A Delsarte–Yudin test of the matrices of PGL(2, 4) as a ground state of 1/r on S¹⁵

N = 60 classical particles lie on the unit sphere in ℝ¹⁶, and r is the chord between two. The energy E sums 1/r over all 1770 pairs, and E₀ is its minimum. The candidate is the Möbius maps of the projective line over GF(4), as orthogonal 4×4 matrices on the vectors of zero sum, scaled to unit Frobenius norm.

Bounds are rounded outwards (lower ones down, upper ones up). Unlike other decimals, differences from a bound (also as percentages) use its printed value, and shares of the slack are rounded so that they add up.

If g⁻¹g′ fixes j points, the inner product of g and g′ is (j − 1)/4. Besides the identity, the group has 24 elements with j = 0, 15 elements with j = 1, 20 elements with j = 2.

With t = x·y = 1 − r²/2, a pair has f(t) = 1/(2 − 2t)^(1/2). The zonal polynomials of S¹⁵ are P₁ = t, P₂ = (16t² − 1)/15, P₃ = (6t³ − t)/5, P₄ = (120t⁴ − 36t² + 1)/85, P₅ = (88t⁵ − 40t³ + 3t)/51, … Decimals are calculated from unrounded values, and then rounded.
t | partners n | f | P₂ | P₃ | P₄ | P₅
−1/4 | 24 | 0.6324555 | 0 | 1/32 | −5/544 | −9/2176
0 | 15 | 0.7071068 | −1/15 | 0 | 1/85 | 0
1/4 | 20 | 0.8164966 | 0 | −1/32 | −5/544 | 9/2176
So E/N = ½ Σ n f = 21.05773. The candidate's structure factors S_k = 1 + Σ n P_k are S₁ = 0, S₂ = 0, S₃ = 9/8, S₄ = 105/136, S₅ = 535/544, so it's a 2-design. Any configuration's S_k are sums of squares, and for h = Σ c_k P_k,
2E/N = 60c₀ − h(1) + Σ n (f − h) + Σ_(k≥1) c_k S_k.
A bound needs h ≤ f and c₁, c₂, … ≥ 0.

Interpolating f at its own −1/4, −1/4, 0, 0, 1/4, 1/4 gives Newton coefficients 0.6324555, 0.2529822, 0.1824911, 0.1492098, 0.1664991, 0.1941915, and h = 0.7258761 + 0.3983651 P₁ + 0.3084207 P₂ + 0.2571593 P₃ + 0.1523249 P₄ + 0.1125428 P₅. It proves E₀/N ≥ 20.7989, and misses the candidate by (c₃S₃ + c₄S₄ + c₅S₅)/2 ≈ 0.259.

In an ideal 3-design, the 59 partners would have Σt = −1, Σt² = 11/4, Σt³ = −1. Gauss quadrature puts them at the roots of 172t² + 60t − 7, that is at −0.4411, 0.0923, with weights 12.08, 46.92. Let h touch f nearby. The divided differences of f at −3/7, −3/7, 1/7, 1/7 are
order 0: 0.591608, 0.591608, 0.7637626, 0.7637626
order 1: 0.2070628, 0.3012706, 0.4455282
order 2: 0.1648637, 0.2524508
order 3: 0.1532774
Newton's products expand as
t + 3/7 = 3/7 + P₁
(t + 3/7)² = 193/784 + (6/7) P₁ + (15/16) P₂
(t + 3/7)²(t − 1/7) = 101/5488 + (67/294) P₁ + (75/112) P₂ + (5/6) P₃
So h = 0.7237551 + 0.3833051 P₁ + 0.2572008 P₂ + 0.1277311 P₃. The slack f − h = (t + 3/7)²(t − 1/7)² f⁽⁴⁾(ξ)/24 is nonnegative, like every derivative of f. Hence E₀/N ≥ (60c₀ − h(1))/2 ≈ (60 × 0.7237551 − 1.491992)/2, and
20.9666 ≤ E₀/N ≤ 21.0578.

These bounds differ by 0.0912, which is 25% of the 0.368 saved over random positions. Of the slack, 7.0% comes from t = −1/4, 4.1% from t = 0, 10.0% from t = 1/4 and 78.9% from S₃. The candidate is not a ground state: numerical descent reaches a verified E/N ≤ 20.9779, which is below the candidate's E/N by 0.0798, or 88% of the gap. So 20.9666 ≤ E₀/N ≤ 20.9779.

Lower degrees give 20.68 (degree 1, contacts at −0.017) and 20.88 (degree 2, contacts at −1, 0.03).